What an optimal T2′ certificate looks like

Example 1: cyanamide with its N1–C bond stretched to 2.30 Å, in 6-31G

Cyanamide (CH₂N₂, SMILES NC#N, with its heavy atoms numbered from the left), with its N1–C bond stretched from 1.32 to 2.30 Å. Its nuclei are fixed at these points, in Å:
N1 −1.679 0.103 0
C 0.617 −0.029 0
N3 1.763 −0.031 0
H4 −2.145 −0.167 −0.853
H5 −2.145 −0.167 0.853
We keep 16 electrons in 28 localized RHF/6-31G orbitals, and freeze 6 core electrons. Filled in Hartree–Fock: 1 = sp(N1), 2 = σ(N1–C), 3 = σ(N1–H4), 4 = σ(N1–H5), 5 = σ(C–N3), 6 = πz(C–N3), 7 = π(C–N3), 8 = sp(N3). Empty: 9 = σ*(N1–C), 10 = σ*(N1–H4), 11 = σ*(N1–H5), 12 = σ*(C–N3), 13 = πz*(C–N3), 14 = π*(C–N3). Outer (empty, and beyond the valence shells): 15–18 = s, px, py, pz on N1; 19–22 = s, px, py, pz on C; 23–26 = s, px, py, pz on N3; 27 = s on H4; 28 = s on H5.

H is the Hamiltonian in these orbitals, defined by its integrals rounded to doubles, and E₀ is its lowest singlet energy, in this finite basis and not the continuum. Energies are in millihartree, measured from the Hartree–Fock energy, rounded to −147.62417 hartree. Hartree–Fock means the solution that our iterations reach, which need not be the lowest. Bounds are proved, rounding errors included, and other numbers are only computed. The bounds are rounded outwards, and the windows between them come from the printed numbers. A solve can stop short of its optimum, usually by under 0.1 millihartree, so two solves of the same program can differ slightly.

A lower bound L comes from a semidefinite program that writes H − L as a sum of squares, plus terms that vanish at this electron number and spin. The P, Q and G conditions supply the squares O†O in which O is a sum of terms a_p a_q (P), of terms a†_p a†_q (Q), or of terms a†_p a_q and a constant (G). The T2′ condition supplies (C + u)†(C + u) + (C + v)(C + v)†, whose three-body parts cancel. Here C is a sum of cubic terms a†_p a_q a_r, and u and v are sums of single annihilators. We use the doublet part of T2′, in which C has spin ½ and is a sum of terms E_pq a_r, where E_pq = a†_p↑ a_q↑ + a†_p↓ a_q↓. The dual program minimizes the energy over one- and two-electron density matrices that give the vanishing terms a zero mean and no allowed square a negative one. No real state need have these relaxed density matrices. A square's mean is a quadratic form in its coefficients, so each condition says that this form's matrix has no negative eigenvalue. To write it, we normal-order the terms with respect to Hartree–Fock, and count distinct products of spin-orbital operators as orthonormal.

An upper bound comes from a trial state, for which we try two or more choices of orbitals and starting point, suggested by a rough solve with T2′, and keep the most promising. Apart from the bound, we compute the state's second-order perturbation correction, from a random sample of its terms if there are too many to sum. After the rough solve, each solve starts near the trial state's density matrices or from an earlier solution, so a relaxed value that hardly affects the lower bound can stay too close to the trial state's.

A selected-CI trial state of about 500,000 determinants in natural orbitals gives E₀ ≤ −386.9, and second-order perturbation theory would lower its energy by 6.6. P, Q and G give E₀ ≥ −493.2, so the window between the bounds is 106.3 wide. Adding T2′ gives E₀ ≥ −399.1, a window of 12.2.

Where the energy is. The pair energy of two occupied orbitals is the mean of the terms of H that move an electron from each into the empty orbitals.
pair (a selection) | in the trial state | relaxed, with P, Q and G | relaxed, with T2′ too
1,1: sp(N1), sp(N1) | −11.2 | −14.5 | −11.8
2,2: σ(N1–C), σ(N1–C) | −46.9 | −46.4 | −45.5
3,3: σ(N1–H4), σ(N1–H4) | −17.9 | −24.4 | −18.6
5,5: σ(C–N3), σ(C–N3) | −8.4 | −14.1 | −8.8
5,6: σ(C–N3), πz(C–N3) | −17.6 | −23.3 | −18.3
5,7: σ(C–N3), π(C–N3) | −17.5 | −23.2 | −18.2
6,6: πz(C–N3), πz(C–N3) | −23.8 | −26.5 | −24.3
6,7: πz(C–N3), π(C–N3) | −35.8 | −42.5 | −36.8
6,8: πz(C–N3), sp(N3) | −13.3 | −16.6 | −14.0
7,7: π(C–N3), π(C–N3) | −23.7 | −26.4 | −24.2
7,8: π(C–N3), sp(N3) | −13.3 | −16.5 | −14.0
8,8: sp(N3), sp(N3) | −12.5 | −20.1 | −13.2

Where the slack is. The certificate isn't unique, since a conserved quantity such as N̂ times an annihilator can be moved between C and u and v. We move all of those out of C, which makes its coefficients traceless. A block's weight is the sum of its squared coefficients, its rank counts its orthogonal squares that weigh over 1 millihartree, and its slack is the mean of its squares in the trial state. The slacks add up to the window, apart from rounding. A spin multiplet of squares counts once in the rank, and in full in the weight. With T2′, the ranks can depend on how many squares our solver starts with, and need not be what the optimum requires. With P, Q and G alone:
block | rank | weight | slack
singlet P | 200 | 16000 | 12.17
triplet P | 148 | 29000 | 11.13
singlet Q | 26 | 2100 | 9.51
triplet Q | 5 | 220 | 1.30
singlet G | 159 | 31000 | 53.03
triplet G | 94 | 14000 | 19.08
With T2′:
block | rank | weight | slack
singlet P | 73 | 5200 | 0.17
triplet P | 37 | 2300 | 0.03
singlet Q | 9 | 880 | 0.48
triplet Q | 0 | under 1 | 0.00
singlet G | 33 | 3500 | 1.73
triplet G | 5 | 69 | 0.00
T2′ | 32 | 41000 | 9.71

Dressed annihilators. The Hartree–Fock state is annihilated by a_s if s is empty and by a†_s if s is filled. So call a_s the leading term of s, in u if s is empty and in v if it is filled. Let Z be the Gram matrix of the T2′ squares' coefficients, shared equally between the two spins, and let W be its block on the leading terms. Column s of Z W⁻¹ defines a square τ_s with the coefficient 1 on the leading term of s and 0 on the other leading terms. Here W is nearly singular, so in forming the τ_s we don't count the leading terms of 1 and 9. With no repulsion, W could be f − μ on the empty orbitals and μ − f on the filled ones, for the Fock matrix f and a Fermi level μ. The table compares them, for the valence orbitals and one outer orbital of each type. It then gives, in thousandths, the trial state's mean of the leading term's square alone (n_s or 1 − n_s, for one spin), its mean of τ_s, and the mean of τ_s at the relaxed density matrices of P, Q and G, where a negative value is a violation. We start the solver with each W_ss near |f_ss − μ|. We stop it once the bound has settled, so a W_ss that hardly affects the bound can still be well off its optimal value.
orbital (a selection) | f_ss | W_ss | leading term alone | τ_s | τ_s, relaxed
1 sp(N1) | −557 | 47 | 34.3 | – | –
2 σ(N1–C) | −539 | 151 | 134.3 | 2.91 | −31.7
3 σ(N1–H4) | −944 | 457 | 14.1 | 0.46 | −8.2
4 σ(N1–H5) | −944 | 457 | 14.1 | 0.46 | −8.2
5 σ(C–N3) | −1180 | 644 | 14.1 | 0.71 | −9.1
6 πz(C–N3) | −473 | 95 | 42.3 | 1.89 | −5.0
7 π(C–N3) | −472 | 94 | 42.1 | 1.96 | −6.1
8 sp(N3) | −603 | 138 | 26.9 | 2.92 | −17.6
9 σ*(N1–C) | 38 | 46 | 164.8 | – | –
10 σ*(N1–H4) | 502 | 482 | 14.5 | 0.39 | −5.0
11 σ*(N1–H5) | 502 | 482 | 14.5 | 0.39 | −5.0
12 σ*(C–N3) | 1123 | 993 | 9.3 | 0.31 | −5.5
13 πz*(C–N3) | 301 | 254 | 40.3 | 1.10 | −20.4
14 π*(C–N3) | 302 | 257 | 40.5 | 1.16 | −22.3
15 outer s(N1) | 1333 | 1227 | 2.6 | 0.14 | −0.5
16 outer px(N1) | 1041 | 949 | 3.2 | 0.18 | −1.7
19 outer s(C) | 838 | 750 | 2.5 | 0.22 | −0.9
20 outer px(C) | 987 | 924 | 2.7 | 0.17 | −1.4
27 outer s(H4) | 810 | 778 | 1.1 | 0.12 | −0.1

Off the diagonal:
orbitals (a selection) | f_st | W_st
3,4 (occupied) | −199 | 169
5,8 (occupied) | −184 | 147
1,3 (occupied) | −115 | 96
2,5 (occupied) | −103 | 72
10,27 (empty) | 378 | 317
12,20 (empty) | −264 | −219
20,23 (empty) | −228 | −240
12,24 (empty) | −214 | −178

Double excitations. If the state has the amplitude t on the excitation i↑ j↓ → a↑ b↓, then to first order τ_a needs the term −t E_bj a_i and τ_i the term t E_jb a_a, in order to vanish on it. First-order perturbation theory with the diagonal of f gives t = −(ai|bj)/Δ, where Δ = f_aa + f_bb − f_ii − f_jj. The trial state's counterpart is ⟨a†_a↑ a†_b↓ a_j↓ a_i↑⟩.
i,j → a,b (a selection) | (ai|bj) | Δ | first-order t | trial state | coefficient in τ_a | in τ_i
1,1 → 9,9: sp(N1), sp(N1) → σ*(N1–C), σ*(N1–C) | 39 | 1190 | −0.033 | −0.049 | – | –
1,1 → 17,17: sp(N1), sp(N1) → outer py(N1), outer py(N1) | 112 | 2912 | −0.038 | −0.041 | 0.049 | –
2,1 → 9,9: σ(N1–C), sp(N1) → σ*(N1–C), σ*(N1–C) | −1 | 1172 | 0.001 | 0.085 | – | 0.058
2,2 → 9,9: σ(N1–C), σ(N1–C) → σ*(N1–C), σ*(N1–C) | 168 | 1154 | −0.146 | −0.250 | – | −0.283
2,2 → 9,11: σ(N1–C), σ(N1–C) → σ*(N1–C), σ*(N1–H5) | 10 | 1618 | −0.006 | −0.028 | – | −0.034
2,2 → 10,9: σ(N1–C), σ(N1–C) → σ*(N1–H4), σ*(N1–C) | 10 | 1618 | −0.006 | −0.028 | −0.018 | −0.036
2,6 → 9,13: σ(N1–C), πz(C–N3) → σ*(N1–C), πz*(C–N3) | −43 | 1351 | 0.032 | 0.035 | – | 0.041
2,6 → 13,9: σ(N1–C), πz(C–N3) → πz*(C–N3), σ*(N1–C) | −17 | 1351 | 0.013 | 0.044 | −0.038 | 0.045
2,8 → 9,9: σ(N1–C), sp(N3) → σ*(N1–C), σ*(N1–C) | 15 | 1218 | −0.012 | −0.053 | – | −0.041
4,4 → 11,11: σ(N1–H5), σ(N1–H5) → σ*(N1–H5), σ*(N1–H5) | 167 | 2892 | −0.058 | −0.074 | 0.065 | −0.063
5,2 → 9,9: σ(C–N3), σ(N1–C) → σ*(N1–C), σ*(N1–C) | −20 | 1795 | 0.011 | 0.042 | – | 0.060
5,5 → 12,12: σ(C–N3), σ(C–N3) → σ*(C–N3), σ*(C–N3) | 149 | 4606 | −0.032 | −0.035 | 0.032 | −0.037
5,6 → 12,13: σ(C–N3), πz(C–N3) → σ*(C–N3), πz*(C–N3) | 118 | 3077 | −0.038 | −0.036 | 0.031 | −0.042
6,6 → 13,13: πz(C–N3), πz(C–N3) → πz*(C–N3), πz*(C–N3) | 161 | 1548 | −0.104 | −0.126 | 0.116 | −0.133
6,7 → 13,14: πz(C–N3), π(C–N3) → πz*(C–N3), π*(C–N3) | 129 | 1548 | −0.083 | −0.077 | 0.081 | −0.090
7,2 → 9,14: π(C–N3), σ(N1–C) → σ*(N1–C), π*(C–N3) | −17 | 1351 | 0.013 | 0.043 | – | 0.033
7,2 → 14,9: π(C–N3), σ(N1–C) → π*(C–N3), σ*(N1–C) | −43 | 1351 | 0.032 | 0.035 | −0.034 | 0.041
7,6 → 13,14: π(C–N3), πz(C–N3) → πz*(C–N3), π*(C–N3) | 16 | 1548 | −0.010 | −0.035 | 0.026 | −0.031
7,7 → 14,14: π(C–N3), π(C–N3) → π*(C–N3), π*(C–N3) | 160 | 1548 | −0.103 | −0.125 | 0.115 | −0.135
7,8 → 14,9: π(C–N3), sp(N3) → π*(C–N3), σ*(N1–C) | 26 | 1415 | −0.018 | −0.025 | 0.016 | −0.033
8,6 → 9,13: sp(N3), πz(C–N3) → σ*(N1–C), πz*(C–N3) | 26 | 1415 | −0.018 | −0.026 | – | −0.033
8,8 → 13,13: sp(N3), sp(N3) → πz*(C–N3), πz*(C–N3) | 58 | 1808 | −0.032 | −0.036 | 0.040 | −0.050
8,8 → 23,23: sp(N3), sp(N3) → outer s(N3), outer s(N3) | 89 | 4408 | −0.020 | −0.024 | 0.025 | 0.005

Other terms. These are the largest coefficients of E_pq a_r in some of the τ_s. Before each we give the integral (sr|pq), to which its product with a†_s contributes.

τ_2, led by σ(N1–C):
p,q,r | (sr|pq) | coefficient
1,1,9: sp(N1), sp(N1), σ*(N1–C) | 158 | −0.40
17,17,9: outer py(N1), outer py(N1), σ*(N1–C) | 124 | −0.36
3,3,9: σ(N1–H4), σ(N1–H4), σ*(N1–C) | 152 | −0.35
4,4,9: σ(N1–H5), σ(N1–H5), σ*(N1–C) | 152 | −0.35
15,15,9: outer s(N1), outer s(N1), σ*(N1–C) | 110 | −0.33
16,16,9: outer px(N1), outer px(N1), σ*(N1–C) | 122 | −0.32
10,10,9: σ*(N1–H4), σ*(N1–H4), σ*(N1–C) | 128 | −0.32
11,11,9: σ*(N1–H5), σ*(N1–H5), σ*(N1–C) | 128 | −0.32

τ_4, led by σ(N1–H5):
p,q,r | (sr|pq) | coefficient
28,28,4: outer s(H5), outer s(H5), σ(N1–H5) | 498 | −0.16
11,11,4: σ*(N1–H5), σ*(N1–H5), σ(N1–H5) | 678 | −0.15
28,28,11: outer s(H5), outer s(H5), σ*(N1–H5) | −93 | 0.15
28,11,28: outer s(H5), σ*(N1–H5), outer s(H5) | −69 | 0.14
4,4,4: σ(N1–H5), σ(N1–H5), σ(N1–H5) | 776 | −0.12
28,11,11: outer s(H5), σ*(N1–H5), σ*(N1–H5) | −22 | 0.10
11,28,4: σ*(N1–H5), outer s(H5), σ(N1–H5) | 147 | −0.08
11,11,11: σ*(N1–H5), σ*(N1–H5), σ*(N1–H5) | −2 | 0.06

How the squares rebuild H. The term a†_s↑ a†_p↓ a_q↓ a_r↑ has the coefficient (sr|pq) in H. The T2′ squares supply it through products of a cubic term with a single operator from u or v, which can carry any of the four indices, and through products of two cubic terms. Up to rounding, the parts in each row add up to the integral.
integral (a selection) | value | single s | single r | single p | single q | two cubic terms | P | Q and G
(2,9|2,9) | 168 | 42 | 9 | 42 | 9 | 35 | 1 | 31
(2,9|16,9) | −83 | −14 | −1 | −24 | −1 | −21 | 0 | −22
(4,11|4,11) | 167 | 27 | 37 | 27 | 37 | −3 | 14 | 26
(5,7|5,7) | 78 | 18 | 3 | 18 | 3 | 7 | 0 | 28
(6,13|26,13) | −74 | −1 | −5 | −14 | 7 | −24 | 2 | −38
(7,8|7,8) | 46 | −2 | 6 | −2 | 6 | −6 | 0 | 43
(9,16|9,16) | 89 | 0 | 33 | 0 | 33 | 4 | 6 | 13
(11,28|11,28) | 94 | −5 | −2 | −5 | −2 | −8 | 114 | 1

Example 2: cyanamide with its N1–H5 bond stretched to 1.15 Å, in 6-31G

The definitions and methods carry over from above, with every symbol now referring to this example.

Cyanamide (CH₂N₂, SMILES NC#N, with its heavy atoms numbered from the left), with its N1–H5 bond stretched from 1.01 to 1.15 Å. Its nuclei are fixed at these points, in Å:
N1 0.074 0.019 1.098
C −0.005 0.003 −0.22
N3 −0.01 −0.009 −1.366
H4 −0.228 0.865 1.556
H5 −0.194 −0.959 1.64
We keep 16 electrons in 28 localized RHF/6-31G orbitals, and freeze 6 core electrons. Filled in Hartree–Fock: 1 = sp(N1), 2 = σ(N1–C), 3 = σ(N1–H4), 4 = σ(N1–H5), 5 = σ(C–N3), 6 = π(C–N3), 7 = π′(C–N3), 8 = sp(N3). Empty: 9 = σ*(N1–C), 10 = σ*(N1–H4), 11 = σ*(N1–H5), 12 = σ*(C–N3), 13 = π*(C–N3), 14 = π*′(C–N3). Outer (empty, and beyond the valence shells): 15–18 = s, px, py, pz on N1; 19–22 = s, px, py, pz on C; 23–26 = s, px, py, pz on N3; 27 = s on H4; 28 = s on H5.

Energies are in millihartree, measured from the Hartree–Fock energy, rounded to −147.82242 hartree.

A selected-CI trial state of about 2 million determinants in localized orbitals gives E₀ ≤ −329.2, and second-order perturbation theory would lower its energy by 2.3. P, Q and G give E₀ ≥ −422.8, so the window between the bounds is 93.6 wide. Adding T2′ gives E₀ ≥ −334.7, a window of 5.5.

Where the energy is.
pair (a selection) | in the trial state | relaxed, with P, Q and G | relaxed, with T2′ too
3,3: σ(N1–H4), σ(N1–H4) | −18.2 | −24.3 | −18.5
4,4: σ(N1–H5), σ(N1–H5) | −21.8 | −27.3 | −22.0
5,7: σ(C–N3), π′(C–N3) | −18.6 | −23.2 | −19.0
6,6: π(C–N3), π(C–N3) | −20.7 | −23.9 | −21.1
6,7: π(C–N3), π′(C–N3) | −34.8 | −40.4 | −35.3
7,7: π′(C–N3), π′(C–N3) | −23.3 | −26.6 | −23.7

Where the slack is. With P, Q and G alone:
block | rank | weight | slack
singlet P | 204 | 16000 | 8.61
triplet P | 149 | 29000 | 8.59
singlet Q | 23 | 2000 | 6.50
triplet Q | 6 | 550 | 2.07
singlet G | 172 | 34000 | 50.73
triplet G | 98 | 15000 | 16.99
With T2′:
block | rank | weight | slack
singlet P | 84 | 6200 | 0.07
triplet P | 64 | 5500 | 0.01
singlet Q | 3 | 270 | 0.06
triplet Q | 0 | under 1 | 0.00
singlet G | 16 | 2800 | 0.78
triplet G | 11 | 280 | 0.00
T2′ | 31 | 42000 | 4.48

Dressed annihilators.
orbital (a selection) | f_ss | W_ss | leading term alone | τ_s | τ_s, relaxed
1 sp(N1) | −510 | 204 | 15.4 | 0.74 | −5.4
2 σ(N1–C) | −1037 | 685 | 13.3 | 0.30 | −11.2
3 σ(N1–H4) | −889 | 584 | 13.3 | 0.26 | −8.0
4 σ(N1–H5) | −796 | 509 | 18.1 | 0.30 | −9.4
5 σ(C–N3) | −1192 | 802 | 10.0 | 0.21 | −5.9
6 π(C–N3) | −487 | 214 | 33.5 | 0.61 | −4.9
7 π′(C–N3) | −486 | 221 | 37.1 | 0.60 | −8.6
8 sp(N3) | −598 | 251 | 13.2 | 0.56 | −7.3
9 σ*(N1–C) | 744 | 538 | 13.1 | 0.31 | −8.3
10 σ*(N1–H4) | 546 | 391 | 11.0 | 0.21 | −2.4
11 σ*(N1–H5) | 398 | 255 | 16.1 | 0.33 | −2.4
12 σ*(C–N3) | 1156 | 946 | 9.6 | 0.16 | −4.8
13 π*(C–N3) | 335 | 204 | 35.5 | 0.66 | −18.5
14 π*′(C–N3) | 325 | 183 | 35.0 | 0.71 | −12.8
15 outer s(N1) | 1668 | 1477 | 1.4 | 0.04 | −0.4
16 outer px(N1) | 966 | 810 | 6.9 | 0.10 | −0.6
19 outer s(C) | 819 | 685 | 1.7 | 0.09 | −0.6
20 outer px(C) | 789 | 653 | 2.2 | 0.08 | −0.4
27 outer s(H4) | 863 | 713 | 0.9 | 0.04 | 0.0

Off the diagonal:
orbitals (a selection) | f_st | W_st
5,8 (occupied) | −173 | 152
2,3 (occupied) | −170 | 149
2,4 (occupied) | −149 | 129
3,4 (occupied) | −140 | 123
10,27 (empty) | 396 | 326
22,23 (empty) | 330 | 304
9,12 (empty) | 319 | 289
11,28 (empty) | 313 | 249

Double excitations.
i,j → a,b (a selection) | (ai|bj) | Δ | first-order t | trial state | coefficient in τ_a | in τ_i
1,1 → 13,13: sp(N1), sp(N1) → π*(C–N3), π*(C–N3) | 45 | 1690 | −0.027 | −0.029 | 0.033 | −0.039
1,1 → 16,16: sp(N1), sp(N1) → outer px(N1), outer px(N1) | 107 | 2952 | −0.036 | −0.041 | 0.043 | −0.018
2,1 → 9,13: σ(N1–C), sp(N1) → σ*(N1–C), π*(C–N3) | −61 | 2626 | 0.023 | 0.027 | −0.025 | 0.028
2,2 → 9,9: σ(N1–C), σ(N1–C) → σ*(N1–C), σ*(N1–C) | 171 | 3562 | −0.048 | −0.060 | 0.056 | −0.057
3,3 → 10,10: σ(N1–H4), σ(N1–H4) → σ*(N1–H4), σ*(N1–H4) | 168 | 2870 | −0.059 | −0.076 | 0.067 | −0.064
4,4 → 11,11: σ(N1–H5), σ(N1–H5) → σ*(N1–H5), σ*(N1–H5) | 171 | 2388 | −0.072 | −0.098 | 0.087 | −0.082
5,5 → 12,12: σ(C–N3), σ(C–N3) → σ*(C–N3), σ*(C–N3) | 155 | 4696 | −0.033 | −0.038 | 0.035 | −0.037
5,6 → 12,13: σ(C–N3), π(C–N3) → σ*(C–N3), π*(C–N3) | 116 | 3170 | −0.037 | −0.038 | 0.034 | −0.038
5,7 → 12,14: σ(C–N3), π′(C–N3) → σ*(C–N3), π*′(C–N3) | 119 | 3159 | −0.038 | −0.039 | 0.036 | −0.038
6,6 → 13,13: π(C–N3), π(C–N3) → π*(C–N3), π*(C–N3) | 148 | 1644 | −0.090 | −0.108 | 0.108 | −0.116
6,7 → 13,14: π(C–N3), π′(C–N3) → π*(C–N3), π*′(C–N3) | 122 | 1633 | −0.075 | −0.074 | 0.081 | −0.084
7,6 → 13,14: π′(C–N3), π(C–N3) → π*(C–N3), π*′(C–N3) | 15 | 1633 | −0.009 | −0.029 | 0.024 | −0.025
7,7 → 14,14: π′(C–N3), π′(C–N3) → π*′(C–N3), π*′(C–N3) | 157 | 1622 | −0.097 | −0.121 | 0.125 | −0.119
8,8 → 13,13: sp(N3), sp(N3) → π*(C–N3), π*(C–N3) | 51 | 1866 | −0.027 | −0.032 | 0.036 | −0.052
8,8 → 14,14: sp(N3), sp(N3) → π*′(C–N3), π*′(C–N3) | 60 | 1846 | −0.033 | −0.040 | 0.044 | −0.066
8,8 → 26,26: sp(N3), sp(N3) → outer pz(N3), outer pz(N3) | 64 | 3110 | −0.021 | −0.028 | 0.029 | −0.017

Other terms.

τ_7, led by π′(C–N3):
p,q,r | (sr|pq) | coefficient
8,8,14: sp(N3), sp(N3), π*′(C–N3) | −169 | 0.17
25,25,14: outer py(N3), outer py(N3), π*′(C–N3) | −118 | 0.13
7,14,14: π′(C–N3), π*′(C–N3), π*′(C–N3) | 157 | −0.12
23,23,14: outer s(N3), outer s(N3), π*′(C–N3) | −117 | 0.11
26,26,14: outer pz(N3), outer pz(N3), π*′(C–N3) | −93 | 0.11
25,14,25: outer py(N3), π*′(C–N3), outer py(N3) | −53 | 0.11
24,24,14: outer px(N3), outer px(N3), π*′(C–N3) | −102 | 0.10
21,21,14: outer py(C), outer py(C), π*′(C–N3) | 78 | −0.10

τ_11, led by σ*(N1–H5):
p,q,r | (sr|pq) | coefficient
4,4,11: σ(N1–H5), σ(N1–H5), σ*(N1–H5) | 638 | 0.13
28,28,4: outer s(H5), outer s(H5), σ(N1–H5) | −110 | −0.13
28,28,11: outer s(H5), outer s(H5), σ*(N1–H5) | 512 | 0.13
11,11,11: σ*(N1–H5), σ*(N1–H5), σ*(N1–H5) | 646 | 0.11
11,4,4: σ*(N1–H5), σ(N1–H5), σ(N1–H5) | 171 | 0.09
17,11,11: outer py(N1), σ*(N1–H5), σ*(N1–H5) | 43 | 0.08
28,11,28: outer s(H5), σ*(N1–H5), outer s(H5) | 95 | 0.08
11,4,11: σ*(N1–H5), σ(N1–H5), σ*(N1–H5) | −3 | −0.07

How the squares rebuild H.
integral (a selection) | value | single s | single r | single p | single q | two cubic terms | P | Q and G
(2,9|2,9) | 171 | 38 | 32 | 38 | 32 | 3 | 3 | 26
(4,11|4,11) | 171 | 41 | 27 | 41 | 27 | −1 | 15 | 22
(4,28|11,28) | −72 | −14 | −18 | 1 | −21 | 0 | −19 | −1
(5,6|5,6) | 80 | 25 | 7 | 25 | 7 | 7 | 0 | 10
(5,6|8,13) | −39 | −19 | −1 | −10 | −6 | −1 | 0 | −1
(5,6|12,13) | 57 | 14 | 10 | 13 | 14 | 6 | 0 | 0
(5,7|5,7) | 79 | 24 | 7 | 24 | 7 | 7 | 0 | 10
(5,7|8,14) | −40 | −20 | −1 | −11 | −6 | −2 | 0 | −1
(5,7|12,14) | 57 | 14 | 11 | 12 | 12 | 7 | 0 | 0
(7,14|25,14) | −69 | −10 | −1 | −22 | 11 | −20 | 1 | −28
(10,27|10,27) | 95 | −3 | −9 | −3 | −9 | −4 | 122 | 1
(11,28|11,28) | 95 | −1 | −5 | −1 | −5 | −8 | 116 | 0